Ground-state bootstrap of a star of quartic oscillators

On the whole of ℝ⁴, with ħ = 1, H = ½(p_x² + p_y² + p_z² + p_w²) + V and
  V = 0.5(x² + y² + z² + w²) + 0.5(x⁴ + y⁴ + z⁴ + w⁴) + [(x² − w²)² + (x² − y²)² + (x² − z²)²].
Bound the ground energy E₀ on both sides.

Bounds, including derived ones, are rounded outwards (lower ones down, upper ones up). Widths, growth factors and percentages come from the printed numbers, and keep two significant digits.

Expanded, V = 3.5x⁴ − 2x²y² − 2x²z² − 2x²w² + 1.5y⁴ + 1.5z⁴ + 1.5w⁴ + 0.5x² + 0.5y² + 0.5z² + 0.5w². The ground state is invariant under w → −w, z → −z, y → −y, x → −x, (z, w) → (w, z) and (y, z) → (z, y). The partial derivatives of V are
  V_x = 14x³ − 4xy² − 4xz² − 4xw² + x
  V_y = −4x²y + 6y³ + y
  V_z = −4x²z + 6z³ + z
  V_w = −4x²w + 6w³ + w
Stationarity, ⟨[H, O]⟩ = 0, gives
  O = xp_x: ⟨p_x²⟩ = 14⟨x⁴⟩ − 4⟨x²y²⟩ − 4⟨x²z²⟩ − 4⟨x²w²⟩ + ⟨x²⟩
  O = yp_y: ⟨p_y²⟩ = −4⟨x²y²⟩ + 6⟨y⁴⟩ + ⟨y²⟩
So E₀ = ⟨ε⟩, with ε = 10.5x⁴ − 6x²y² − 6x²z² − 6x²w² + 4.5y⁴ + 4.5z⁴ + 4.5w⁴ + x² + y² + z² + w².

Every state has ⟨O†O⟩ ≥ 0, and the ground state also has ⟨O†[H, O]⟩ ≥ 0, as O cannot lower its energy. For O = ∂_x + W, with a polynomial W, these are ⟨P⟩ ≥ 0 and ⟨N⟩ ≥ 0, where
  P = xV_x + W² − W_x, N = ½V_xx − 2WV_x + 0.5|∇W|², and likewise in the other variables.

From below:
  O = ∂_x + 1.3x: P₁ = 14x⁴ − 4x²y² − 4x²z² − 4x²w² + 2.69x² − 1.3
  O = ∂_y + 1.3y: P₂ = −4x²y² + 6y⁴ + 2.69y² − 1.3
  O = ∂_z + 1.3z: P₃ = −4x²z² + 6z⁴ + 2.69z² − 1.3
  O = ∂_w + 1.3w: P₄ = −4x²w² + 6w⁴ + 2.69w² − 1.3
  ε − 0.5P₁ − 0.5P₂ − 0.5P₃ − 0.5P₄ = 3.5x⁴ − 2x²y² − 2x²z² − 2x²w² + 1.5y⁴ + 1.5z⁴ + 1.5w⁴ − 0.345x² − 0.345y² − 0.345z² − 0.345w² + 2.6
This equals 2.3 + vᵀGv, where the positive pivots of G's Gaussian elimination show that it is a sum of squares:
  v = (w², z², y², x², 1), G = [1.5, 0, 0, −1, −0.1725; 0, 1.5, 0, −1, −0.1725; 0, 0, 1.5, −1, −0.1725; −1, −1, −1, 3.5, −0.1725; −0.1725, −0.1725, −0.1725, −0.1725, 0.3], pivots ≈ 1.5, 1.5, 1.5, 1.5, 0.062
Hence E₀ ≥ 2.3.

From above:
  O = ∂_x + 5x: N₅ = −140x⁴ + 40x²y² + 40x²z² + 40x²w² + 11x² − 2y² − 2z² − 2w² + 13
  O = ∂_y + 3.3y: N₆ = 26.4x²y² − 39.6y⁴ − 2x² + 2.4y² + 5.945
  O = ∂_z + 3.3z: N₇ = 26.4x²z² − 39.6z⁴ − 2x² + 2.4z² + 5.945
  O = ∂_w + 3.3w: N₈ = 26.4x²w² − 39.6w⁴ − 2x² + 2.4w² + 5.945
  −ε − 0.1N₅ − 0.2N₆ − 0.2N₇ − 0.2N₈ = 3.5x⁴ − 3.28x²y² − 3.28x²z² − 3.28x²w² + 3.42y⁴ + 3.42z⁴ + 3.42w⁴ − 0.9x² − 1.28y² − 1.28z² − 1.28w² − 4.867
This equals −7 + vᵀGv:
  v = (w², z², y², x², 1), G = [3.42, 0, 0, −1.64, −0.64; 0, 3.42, 0, −1.64, −0.64; 0, 0, 3.42, −1.64, −0.64; −1.64, −1.64, −1.64, 3.5, −0.45; −0.64, −0.64, −0.64, −0.45, 2.133], pivots ≈ 3.4, 3.4, 3.4, 1.1, 0.13
Hence E₀ ≤ 7.

Give weight 1 to x, y, z and w and weight 2 to each momentum. Both conditions, for all O up to a total weight, and stationarity, for products of two such O, form a semidefinite program in the moments. Its least and greatest ⟨H⟩ bound E₀, and its duals are checked exactly. The width between the bounds is relative to the zero-point energy, E₀ − min V ≈ 3.47.

constraints | free moments | lower | upper | width | seconds
⟨V⟩ with position moments only | 6 | 0 | none | — | 0.05
weight 2, without ⟨O†[H, O]⟩ ≥ 0 | 6 | 2.36 | none | — | 0.2
weight 2 (19 operators) | 6 | 2.36 | 6.38 | 1.2 | 0.1
weight 3 (55 operators) | 15 | 3.459 | 3.63 | 0.049 | 0.6
weight 4 (140 operators) | 31 | 3.47304 | 3.4773 | 0.0012 | 2
weight 5 (316 operators) | 61 | 3.4732936 | 3.473318 | 7.0×10⁻⁶ | 5
weight 6 (660 operators) | 112 | 3.47329729 | 3.47329748 | 5.5×10⁻⁸ | 27

Trial states give E₀ ≤ 3.4830 (Hartree product) and E₀ ≤ 3.4732990 (15 oscillator states a variable). The bootstrap's upper bound passes the first at weight 4.

With constraints left out at weight 4, each bound's distance from the opposite end of the best interval, [3.47329729, 3.47329748], grows by the factor in brackets:

restriction | lower | upper
no product of two momenta | 3.4721 (×4.7) | 3.4785 (×1.3)
no O above weight 2 mixes variables | 3.396 (×300) | 3.70 (×57)
⟨O†O⟩ only without momenta | 2.58 (×3500) | 3.87 (×99)
no O of weight 4 acts on x | 3.4659 (×29) | 3.555 (×20)
no O of weight 4 acts on y, z or w | 3.462 (×44) | 3.59 (×29)

The same constraints bound other means. The further columns are uncertified.

mean of | certified at weight 4 | a loose optimum at weight 2, without ⟨O†[H, O]⟩ ≥ 0 | Hartree product state
x² | [0.2124, 0.2144] | 0.38 | 0.21
y² | [0.24812, 0.24911] | 0.38 | 0.25
x²y² | [0.05606, 0.05698] | 0.14 | 0.052
z²w² | [0.06176, 0.06256] | 0.14 | 0.061
x⁴ | [0.12033, 0.12107] | 0.14 | 0.12
p_x² | [1.2231, 1.2275] | 0.66 | 1.23

O = y + 0.06x²y − 0.1y³ has zero mean, ⟨O[H, O]⟩ ≤ 0.4456 and ⟨O²⟩ ≥ 0.2226, so E₁ − E₀ ≤ 2.002 (diagonalization gives 1.991). The variance of y is at least 0.248, so the dipole sum rule makes its polarizability at least 4 × 0.248² ≥ 0.246. A Gaussian with variances 0.2, 0.24, 0.24 and 0.24 gives E₀ ≤ 3.5571, above the best upper bound by 2.4% of the zero-point energy.